Lattice gas on the trellis lattice, with V₁, V₂, V₂′, W₁ and W₂

The infinite trellis lattice has sites (0,0), (0,1), repeated with periods (2,0) and (1,2), with metric R² = x² + 3y². Each site has an occupation n = 0 or 1, and H = Σ V nᵢnⱼ + Σ W nᵢnⱼnₖ, counting each pair once, with couplings labelled by symmetry class. W₁ acts on every image of the equilateral triangle (1,−1), (0,0), (2,0) (1 per site). W₂ acts on every image of the right triangle (0,0), (2,0), (0,1) (2 per site).

class | R² | example | pairs per site
1 | 3 | (0,0) to (0,1) | 1/2
2 | 4 | (1,−1) to (0,0) | 1
2′ | 4 | (0,0) to (2,0) | 1

Bound the least energy per site E₀ at each density θ from 0 to 1, for (V₁, V₂, V₂′, W₁, W₂) = (12, 10, 5, −2, 3), (6, 4, 3, 2, 1), (3, 2, 1, −1, 1), (8, 8, 6, −1, −4) and (3, 2, 1, 1, −1).

With spatial averages θ = ⟨n⟩, P = ⟨nᵢnⱼ⟩ and T = ⟨nᵢnⱼnₖ⟩, the energy per site is E = (1/2)V₁P₁ + V₂P₂ + V₂′P₂′ + W₁T₁ + 2W₂T₂. An inequality that holds in every state of a small cluster can be averaged over all the cluster's symmetry images. That makes it a linear constraint on these moments in any configuration, periodic or not. Below, a, b, c, … are the values on a cluster's sites, in order, and brackets give the classes of their pairs. Coexisting domains of two structures attain the chord between their points (θ, E). Kanamori's method proves a chord to be E₀ by writing E minus the chord as a sum of nonnegative terms.

For (12, 10, 5, −2, 3), E = 6P₁ + 10P₂ + 5P₂′ − 2T₁ + 6T₂. A search of periodic cells suggests these structures, with moments (θ, P₁, P₂, P₂′, T₁, T₂):
I: the empty lattice; (0, 0, 0, 0, 0, 0); E = 0
II: particles only where 2x − y ≡ 0, 1 mod 6 (6-site cell); (1/3, 0, 0, 0, 0, 0); E = 0
III: particles only where y ≡ 1 mod 2 (2-site cell); (1/2, 0, 0, 1/2, 0, 0); E = 5/2
IV: vacancies only where 2x − y ≡ 0, 1 mod 6 (6-site cell); (2/3, 1/3, 1/3, 1/3, 0, 1/6); E = 8
V: vacancies only where 2x − y ≡ 0 mod 8 (4-site cell); (3/4, 1/2, 1/2, 1/2, 1/4, 1/4); E = 23/2
VI: the full lattice; (1, 1, 1, 1, 1, 1); E = 25

On the equilateral triangle a (1,−1), b (0,0), c (2,0) [bc in class 2′; abc in T₁], L₁ = ⟨bc(1−a)⟩ = P₂′ − T₁ ≥ 0.
Chord I–II is exact, as E = 2L₁ + 6P₁ + 10P₂ + 3P₂′ + 6T₂ ≥ 0.
On the equilateral triangle a (1,−1), b (0,0), c (2,0) [ab, ac in class 2; bc in 2′; abc in T₁], L₂ = ⟨(1−a)(1−b)(1−c)⟩ = 1 − 3θ + 2P₂ + P₂′ − T₁ ≥ 0.
Chord II–III is exact, as E − (15θ − 5) = 5L₂ + 6P₁ + 3T₁ + 6T₂ ≥ 0.
On (0,0), (0,1) [in class 1], L₃ = ⟨(1−a)(1−b)⟩ = 1 − 2θ + P₁ ≥ 0.
On the rectangle a (0,0), b (2,0), c (0,1), d (2,1), add these lines, whose means follow the arrows:
  −(a + b + c + d) → −4θ
  abc + abd + acd + bcd → 4T₂
Over 2⁴ states the least sum is −2, so L₄ = 1 − 2θ + 2T₂ ≥ 0.
Chord III–IV is exact, as E − (33θ − 14) = 5L₂ + 6L₃ + 3L₄ + 3T₁ ≥ 0.
On (0,0), (2,0) [in class 2′], L₅ = ⟨(1−a)(1−b)⟩ = 1 − 2θ + P₂′ ≥ 0.
On (1,−1), (0,0) [in class 2], L₆ = ⟨(1−a)(1−b)⟩ = 1 − 2θ + P₂ ≥ 0.
Chord IV–V is exact, as E − (42θ − 20) = 2L₂ + 6L₃ + 3L₄ + 3L₅ + 6L₆ ≥ 0.
On (0,0), (2,0), (0,1) [ac in 1; ab in 2′; abc in T₂], L₇ = ⟨a(1−b)(1−c)⟩ = θ − P₁ − P₂′ + T₂ ≥ 0.
Chord V–VI is exact, as E − (54θ − 29) = 2L₂ + 12L₃ + 9L₅ + 6L₆ + 6L₇ ≥ 0.

So at chemical potential μ the ground state has θ = 1/3 for 0 < μ < 15, θ = 1/2 for 15 < μ < 33, θ = 2/3 for 33 < μ < 42 and θ = 3/4 for 42 < μ < 54. A linear program at fixed θ also bounds E₀, starting from the range that the one-site moment leaves each term alone (Fréchet's inequalities). The table gives its bound at the θ of II, III, IV and V as larger clusters are admitted, and the worst gap there, relative to the 13/4 by which III beats a random arrangement with the same θ, which has E = 23/4.

θ | 1/3 | 1/2 | 2/3 | 3/4 | gap
each term alone (Fréchet) | −2/3 | −1 | 17/3 | 21/2 | 108%
plus L on ≤ 3 sites | 0 | 5/2 | 7 | 23/2 | 31%
plus L on ≤ 4 sites | 0 | 5/2 | 8 | 23/2 | 0

For (6, 4, 3, 2, 1), E = 3P₁ + 4P₂ + 3P₂′ + 2T₁ + 2T₂. The candidates are:
I: θ = 0, E = 0
II: θ = 1/3, E = 0
VII: particles only where 2x − y ≡ 0, 3 mod 8 (4-site cell); (1/2, 0, 1/4, 0, 0, 0); E = 1
IV: θ = 2/3, E = 11/3
V: θ = 3/4, E = 6
VI: θ = 1, E = 14

Chord I–II is exact, as E = 3P₁ + 4P₂ + 3P₂′ + 2T₁ + 2T₂ ≥ 0.
Chord II–VII is exact, as E − (6θ − 2) = 2L₂ + 3P₁ + P₂′ + 4T₁ + 2T₂ ≥ 0.
Chord VII–IV is exact, as E − (16θ − 7) = 2L₂ + 3L₃ + L₄ + L₅ + 4T₁ ≥ 0.
On (1,−1), (0,0), (2,0) [ab, ac in class 2; abc in T₁], L₈ = ⟨a(1−b)(1−c)⟩ = θ − 2P₂ + T₁ ≥ 0.
Chord IV–V is exact, as E − (28θ − 15) = 3L₃ + L₄ + 3L₅ + 8L₆ + 2L₈ ≥ 0.
Chord V–VI is exact, as E − (32θ − 18) = 5L₃ + 5L₅ + 8L₆ + 2L₇ + 2L₈ ≥ 0.
So θ = 1/3 for 0 < μ < 6, θ = 1/2 for 6 < μ < 16, θ = 2/3 for 16 < μ < 28 and θ = 3/4 for 28 < μ < 32. At θ = 1/2 the linear program's bound, with Fréchet's inequalities always kept, drops from 1 to 0 without L₂. No other single L matters there.

For (3, 2, 1, −1, 1), E = (3/2)P₁ + 2P₂ + P₂′ − T₁ + 2T₂. The candidates are:
I: θ = 0, E = 0
II: θ = 1/3, E = 0
III: θ = 1/2, E = 1/2
V: θ = 3/4, E = 5/2
VI: θ = 1, E = 11/2

Chord I–II is exact, as E = L₁ + (3/2)P₁ + 2P₂ + 2T₂ ≥ 0.
Chord II–III is exact, as E − (3θ − 1) = L₂ + (3/2)P₁ + 2T₂ ≥ 0.
Chord III–V is exact, as E − (8θ − 7/2) = L₂ + (3/2)L₃ + L₄ ≥ 0.
Chord V–VI is exact, as E − (12θ − 13/2) = L₂ + (7/2)L₃ + 2L₅ + 2L₇ ≥ 0.
So θ = 1/3 for 0 < μ < 3, θ = 1/2 for 3 < μ < 8 and θ = 3/4 for 8 < μ < 12. At θ = 1/2 the linear program's bound drops from 1/2 to 0 without L₂. No other single L matters there.

For (8, 8, 6, −1, −4), E = 4P₁ + 8P₂ + 6P₂′ − T₁ − 8T₂. The candidates are:
I: θ = 0, E = 0
II: θ = 1/3, E = 0
VIII: particles only where x ≡ 0 mod 2 (4-site cell); (1/2, 1/2, 0, 1/2, 0, 1/2); E = 1
IX: vacancies only at (0,0), (2,1), with periods (4,0), (2,4) (8-site cell); (3/4, 1/2, 1/2, 1/2, 1/4, 1/2); E = 19/4
VI: θ = 1, E = 9

On (0,0), (2,0), (0,1) [ab in class 2′; abc in T₂], L₉ = ⟨ab(1−c)⟩ = P₂′ − T₂ ≥ 0.
On (0,0), (2,0), (0,1) [ac in class 1; abc in T₂], L₁₀ = ⟨ac(1−b)⟩ = P₁ − T₂ ≥ 0.
Chord I–II is exact, as E = L₁ + 5L₉ + 3L₁₀ + P₁ + 8P₂ ≥ 0.
Chord II–VIII is exact, as E − (6θ − 2) = 2L₂ + 4L₉ + 4L₁₀ + 4P₂ + T₁ ≥ 0.
On a (0,0), b (0,1), c (2,1), d (−1,2), e (1,2), add:
  b + e → 2θ
  ab → P₁
  −bd − 2be → −3P₂
  −de → −P₂′
  ad − ae → 0, in a further class 5, with R² = 13
  2(bce + bde) → 4T₁
  −2abc → −2T₂
Over 2⁵ states the least sum is 0, so L₁₁ = 2θ + P₁ − 3P₂ − P₂′ + 4T₁ − 2T₂ ≥ 0.
Chord VIII–IX is exact, as E − (15θ − 13/2) = 3L₂ + (7/2)L₆ + (7/2)L₉ + (7/2)L₁₀ + (1/2)L₁₁ ≥ 0.
Chord IX–VI is exact, as E − (17θ − 8) = L₂ + L₃ + 6L₆ + 5L₉ + 3L₁₀ ≥ 0.
So θ = 1/3 for 0 < μ < 6, θ = 1/2 for 6 < μ < 15 and θ = 3/4 for 15 < μ < 17. At θ = 1/2 the linear program's bound drops from 1 to 0 without L₂, 5/12 without L₉ and −2/5 without L₁₀. No other single L matters there.

For (3, 2, 1, 1, −1), E = (3/2)P₁ + 2P₂ + P₂′ + T₁ − 2T₂. The candidates are:
I: θ = 0, E = 0
II: θ = 1/3, E = 0
VIII: θ = 1/2, E = 1/4
X: vacancies only at (0,−3), (0,0), (2,0), (4,0), (0,1), (3,2), (−1,3), (1,3), with periods (6,0), (3,6) (18-site cell); (5/9, 1/3, 1/9, 4/9, 0, 1/3); E = 1/2
XI: vacancies only at (0,−3), (0,0), (4,0), (2,1), (−1,2), (1,3), with periods (6,0), (3,6) (18-site cell); (2/3, 1/3, 1/3, 4/9, 1/9, 1/3); E = 19/18
IX: θ = 3/4, E = 3/2
VI: θ = 1, E = 7/2

Chord I–II is exact, as E = L₉ + L₁₀ + (1/2)P₁ + 2P₂ + T₁ ≥ 0.
Chord II–VIII is exact, as E − ((3/2)θ − 1/2) = (1/2)L₂ + (1/2)L₉ + (3/2)L₁₀ + P₂ + (3/2)T₁ ≥ 0.
Chord VIII–X is exact, as E − ((9/2)θ − 2) = (3/2)L₂ + (1/2)L₆ + L₁₀ + (1/2)L₁₁ + (1/2)T₁ ≥ 0.
On a (−1,−1), b (1,−1), c (−2,0), d (0,0), e (2,0), f (−2,1), g (0,1), k (2,1), l (−1,2), m (1,2), o (3,2), add:
  d + g − (e + k) − 2l − 4o → −6θ
  8dg + 2ek + cf → 11P₁
  2ko − (bd + gm) − 2(ad + gl) → −4P₂
  −(cd + fg) → −2P₂′
  2eo − (bk + em) → 0, in class 5
  2lo − (ce + fk) → 0, in a further class 6, with R² = 16
  4fgl + 2(abd + acd + bde + gkm + glm) → 14T₁
  −cdg − 3dfg − 4(deg + dgk) → −12T₂
Over 2¹¹ states the least sum is −5, so L₁₂ = 5 − 6θ + 11P₁ − 4P₂ − 2P₂′ + 14T₁ − 12T₂ ≥ 0.
Chord X–XI is exact, as E − (5θ − 41/18) = (14/9)L₂ + (4/9)L₆ + (4/9)L₁₀ + (4/9)L₁₁ + (1/18)L₁₂ ≥ 0.
Chord XI–IX is exact, as E − ((16/3)θ − 5/2) = (5/3)L₂ + (1/6)L₃ + (2/3)L₆ + (2/3)L₁₀ + (2/3)L₁₁ ≥ 0.
Chord IX–VI is exact, as E − (8θ − 9/2) = (1/2)L₃ + 4L₆ + L₈ + L₉ + L₁₀ ≥ 0.
So θ = 1/3 for 0 < μ < 3/2, θ = 1/2 for 3/2 < μ < 9/2, θ = 5/9 for 9/2 < μ < 5, θ = 2/3 for 5 < μ < 16/3 and θ = 3/4 for 16/3 < μ < 8. At θ = 1/2 the linear program's bound drops from 1/4 to 0 without L₂ and 6/31 without L₁₀. No other single L matters there.

The searches whose results were kept took 2 s.